A sum of squares for the Hubbard model on the complete bipartite graph of 3 + 3 sites

The operator cᵢσ removes an electron of spin σ, with nᵢσ = c†ᵢσcᵢσ and nᵢ = nᵢ↑ + nᵢ↓. Summing over both spins, over all sites and over the bonds 1–4, 1–5, 1–6, 2–4, 2–5, 2–6, 3–4, 3–5, 3–6, H = −Σ t(c†ᵢσcⱼσ + h.c.) + Σ U nᵢ↑nᵢ↓. There are N particles. Enclose the lowest eigenvalue E₀ for
  (a) t = 3; U = 1; N = 6
  (b) t = 2 on 1–4, 2–5, 3–6 and 1 elsewhere; U = 2; N = 2

Bounds are rounded outwards (lower ones down, upper ones up). Unless stated otherwise, percentages come from the rounded numbers as printed.

(a) The aim is to write the energy as a constant plus squares A†A, whose means cannot be negative. H is unchanged by complex conjugation, ↑ ↔ ↓ and the site permutations (1 4 2 5 3 6) and (1 2). Average the ground state over the group that these generate, and write ≃ between operators that then have equal means. Then H ≃ −108c†₁↑c₄↑ + 6n₁↑n₁↓. Take
  A₁ = c₁↑ + c₂↑ + c₃↑ − c₄↑ − c₅↑ − c₆↑
    A₁†A₁ = n₁↑ + n₂↑ + n₃↑ + n₄↑ + n₅↑ + n₆↑ + (c†₁↑c₂↑ + c†₁↑c₃↑ − c†₁↑c₄↑ − c†₁↑c₅↑ − c†₁↑c₆↑ + c†₂↑c₃↑ − c†₂↑c₄↑ − c†₂↑c₅↑ − c†₂↑c₆↑ − c†₃↑c₄↑ − c†₃↑c₅↑ − c†₃↑c₆↑ + c†₄↑c₅↑ + c†₄↑c₆↑ + c†₅↑c₆↑ + h.c.) ≃ 6n₁↑ + 12c†₁↑c₂↑ − 18c†₁↑c₄↑
  A₂ = c†₁↑ + c†₂↑ + c†₃↑ + c†₄↑ + c†₅↑ + c†₆↑
    A₂†A₂ = 6 − n₁↑ − n₂↑ − n₃↑ − n₄↑ − n₅↑ − n₆↑ − (c†₁↑c₂↑ + c†₁↑c₃↑ + c†₁↑c₄↑ + c†₁↑c₅↑ + c†₁↑c₆↑ + c†₂↑c₃↑ + c†₂↑c₄↑ + c†₂↑c₅↑ + c†₂↑c₆↑ + c†₃↑c₄↑ + c†₃↑c₅↑ + c†₃↑c₆↑ + c†₄↑c₅↑ + c†₄↑c₆↑ + c†₅↑c₆↑ + h.c.) ≃ 6 − 6n₁↑ − 12c†₁↑c₂↑ − 18c†₁↑c₄↑
Let W = 3A₁†A₁ + 3A₂†A₂, and compare it with the energy term by term:
operator | coefficient in W | in H
c†₁↑c₄↑ | 3·(−18) + 3·(−18) = −108 | −108
n₁↑n₁↓ | 0 | 6
n₁↑ | 3·6 + 3·(−6) = 0 | 0
c†₁↑c₂↑ | 3·12 + 3·(−12) = 0 | 0
1 | 3·6 = 18 | 0
So H ≃ W − 18 + 6n₁↑n₁↓. As ⟨W⟩ ≥ 0 and products of n's have means in [0, 1] and the other terms in [−½, ½], E₀ ≥ −18.

For an upper bound, take the product (unnormalized; a ket lists its sites' occupations 0, ↑, ↓ or 2, and its own creation operators stand in the order of those sites, ↑ before ↓):
  |20⟩ + |↑↓⟩ − |↓↑⟩ + |02⟩ on sites 1 and 4, with ⟨c†₁↑c₄↑⟩ = ⟨c†₁↓c₄↓⟩ = 1/2, ⟨n₁↑n₁↓⟩ = ⟨n₄↑n₄↓⟩ = 1/4
  |20⟩ + |↑↓⟩ − |↓↑⟩ + |02⟩ on sites 2 and 5, with ⟨c†₂↑c₅↑⟩ = ⟨c†₂↓c₅↓⟩ = 1/2, ⟨n₂↑n₂↓⟩ = ⟨n₅↑n₅↓⟩ = 1/4
  |20⟩ + |↑↓⟩ − |↓↑⟩ + |02⟩ on sites 3 and 6, with ⟨c†₃↑c₆↑⟩ = ⟨c†₃↓c₆↓⟩ = 1/2, ⟨n₃↑n₃↓⟩ = ⟨n₆↑n₆↓⟩ = 1/4
The blocks are created one after another. Between two of them, hopping has mean 0, and densities are independent. This gives −36·(1/2) = −18 from the hopping and 6·(1/4) = 3/2 from the interaction. So ⟨H⟩ = −33/2 = −16.5.

Hence −18 ≤ E₀ ≤ −16.5, a gap of 8.3% of the energy that the trial state gains by hopping (18). Numerically (uncertified) E₀ ≈ −17.1917, so the lower bound has 54% of the slack.

(b) H is unchanged by complex conjugation, ↑ ↔ ↓ and the site permutations (1 5 3 4 2 6) and (1 2)(4 5). Average the ground state over the group that these generate, and write ≃ between operators that then have equal means. Then H ≃ −24c†₁↑c₄↑ − 24c†₁↑c₅↑ + 12n₁↑n₁↓. Take
  A₁ = n₂↑ − c†₂↑c₄↑ (a G condition, as squares of one-body operators are called)
    A₁†A₁ = n₂↑ + n₄↑ − n₂↑n₄↑ − (c†₂↑c₄↑ + h.c.) ≃ 2n₁↑ − 2c†₁↑c₅↑ − n₁↑n₅↑
  A₂ = n₆↑ − c†₆↑c₃↑ (a G condition)
    A₂†A₂ = n₃↑ + n₆↑ − n₃↑n₆↑ − (c†₃↑c₆↑ + h.c.) ≃ 2n₁↑ − 2c†₁↑c₄↑ − n₁↑n₄↑
  (Σn − 2) ≃ −2 + 12n₁↑, whose mean is 0
Let W = 12A₁†A₁ + 12A₂†A₂ − 4(Σn − 2):
operator | in W | in H
c†₁↑c₄↑ | 12·(−2) = −24 | −24
c†₁↑c₅↑ | 12·(−2) = −24 | −24
n₁↑n₁↓ | 0 | 12
n₁↑ | 12·2 + 12·2 − 4·12 = 0 | 0
n₁↑n₅↑ | 12·(−1) = −12 | 0
n₁↑n₄↑ | 12·(−1) = −12 | 0
1 | −4·(−2) = 8 | 0
So H ≃ W − 8 + 12n₁↑n₁↓ + 12n₁↑n₄↑ + 12n₁↑n₅↑. Thus E₀ ≥ −8.

For an upper bound, fill the orbital (1, 1, 1, 1, 1, 1) with both spins. Then γᵢⱼ = ⟨c†ᵢcⱼ⟩ for one spin is the sum of vᵢvⱼ/|v|² over the orbitals v, so γ₁₁ = γ₂₂ = γ₃₃ = γ₄₄ = γ₅₅ = γ₆₆ = γ₁₄ = γ₁₅ = γ₁₆ = γ₂₄ = γ₂₅ = γ₂₆ = γ₃₄ = γ₃₅ = γ₃₆ = 1/6. By Wick's theorem, ⟨nᵢnⱼ⟩ = γᵢᵢγⱼⱼ − γᵢⱼ², without the last term for opposite spins, so ⟨n₁↑n₁↓⟩ = ⟨n₂↑n₂↓⟩ = ⟨n₃↑n₃↓⟩ = ⟨n₄↑n₄↓⟩ = ⟨n₅↑n₅↓⟩ = ⟨n₆↑n₆↓⟩ = 1/36. This gives −48·(1/6) = −8 from the hopping and 12·(1/36) = 1/3 from the interaction. So ⟨H⟩ = −23/3 ≤ −7.6666.

Hence −8 ≤ E₀ ≤ −7.6666, a gap of 4.2% of the energy that the trial state gains by hopping (8). Numerically E₀ ≈ −7.7237, so the lower bound has 83% of the slack. Of the unrounded lower bound's slack in the ground state, in shares rounded to add up, the squares in turn hold 12%, 6%, and the leftover terms 82%.